A moment hierarchy for spins 3/2 on a ring of 30

All 30 sites have spin s = 3/2. H = Σ J Sᵢ·Sⱼ over 30 bonds:
J = 1 on the path 1–2–…–30, 1–30
It has 1.2×10¹⁸ states and 60 site symmetries. Enclose its ground-state energy E₀.

Bounds are rounded outwards (lower ones down, upper ones up). Gaps and percentages come from the printed bounds.

Luttinger–Tisza. The matrix J has det(x − J) = (x + 2)(x + 1)²(x − 1)²(x − 2)(x² + x − 1)²(x² − x − 1)²(x⁴ − x³ − 4x² + 4x + 1)²(x⁴ + x³ − 4x² − 4x + 1)². Its lowest eigenvalue is −2, so J + μ ⪰ 0 for μ = 2. Then H + ½Σ μSᵢ² is a sum of squares, and E₀ ≥ −½Σ μ s(s+1) = −½(30×2×3.75) ≥ −112.500. With s² instead, unentangled states have ⟨H⟩ ≥ −67.500.

Or split H into solvable pieces and their symmetry images, and add up the minima. S(A) sums the spins on the sites A:
  0.5 S₁·S(2,30) ≥ −0.5×(3/2)×(3 + 1) = −3 [30 images]
Pairs in several pieces get their full J: 2×0.5 = 1 on 1–2 (and pairs equivalent by symmetry). So E₀ ≥ −30×3 = −90. Luttinger–Tisza's optimum would make 0.5 S₁·S(2,30) ≈ −3.75, below its minimum.

Matrix-product states of spin 0 keeping 10, 30, 100 and 300 multiplets (29 s) certify E₀ ≤ −84.623, −84.900, −84.918 and −84.917. From below, minimize ⟨H⟩ over moments that obey ⟨O†O⟩ ≥ 0 for O in a growing span of operators, and two commutator conditions that any ground state meets. Quadratics are Sᵢ·Sⱼ, Sᵢ×Sⱼ and the symmetric traceless tensors SᵢᵃSⱼᵇ (also with i = j). Gaps are relative to the best trial energy, −84.918:
  the identity and the 30 spins, which is Luttinger–Tisza with the best μ (15 moments, <0.1 s): E₀ ≥ −112.500, gap 32%
  + quadratics on the 30 bonds (87 moments, 0.1 s): E₀ ≥ −86.734, gap 2.1%
  + quadratics on 60 pairs within distance 2 (181 moments, 0.3 s): E₀ ≥ −86.395, gap 1.7%
  + quadratics on all 435 pairs (1766 moments, 24 s): E₀ ≥ −85.682, gap 0.90%
  + ⟨[H, Sᵢ·Sⱼ×Sₖ]⟩ = 0 (1766 moments, 17 s): E₀ ≥ −85.624, gap 0.83%
  + ⟨[O†, [H, O]]⟩ ≥ 0 (1766 moments, 47 s): E₀ ≥ −85.486, gap 0.67%
  + Sᵢ(Sⱼ·Sₖ) and Sᵢ·Sⱼ×Sₖ on connected sites (2039 moments, 45 s): E₀ ≥ −85.160, gap 0.28%
So −2.8387 ≤ E₀/30 ≤ −2.8306. Entanglement gains at least −67.5 + 84.918 = 17.418, and the enclosure's width, 0.242, is 1.4% of that.

The quadratics gain 26.818 in reaching −85.682. That bound falls to −87.057 (5% of the gain lost) without Sᵢ·Sⱼ, falls to −99.460 (51% of the gain lost) without Sᵢ×Sⱼ and falls to −85.690 (under 1% of the gain lost) without the tensors.

Uncertified mean ⟨Sᵢ·Sⱼ⟩ in the last relaxation (trial state in brackets), for 300 of the 435 pairs:
  distance 1: −2.84 (−2.83) on 30 pairs like 1–2
  distance 2: 1.86 (1.88) on 30 pairs like 1–3
  distance 3: −1.57 (−1.62) on 30 pairs like 1–4
  distance 4: 1.31 (1.37) on 30 pairs like 1–5
  distance 5: −1.17 (−1.24) on 30 pairs like 1–6
  distance 6: 1.03 (1.12) on 30 pairs like 1–7
  distance 7: −0.95 (−1.04) on 30 pairs like 1–8
  distance 8: 0.87 (0.97) on 30 pairs like 1–9
  distance 9: −0.82 (−0.92) on 30 pairs like 1–10
  distance 10: 0.77 (0.88) on 30 pairs like 1–11
The pieces' gap of 6.0% arises as the trial state's unrounded correlations give 0.5 S₁·S(2,30) ≈ −2.83 against −3.

With ⟨H⟩ at most the trial energy, quadratics and commutators certify that in any ground state ⟨Sᵢ·Sⱼ⟩, averaged over the 30 pairs like 1–3, is in [1.72, 1.96], out of [−3.75, 2.25]. Likewise S(S+1) ≤ 8.1, so the total spin is at most 2. As no loop is frustrated, Lieb–Mattis does better, and gives exactly 0.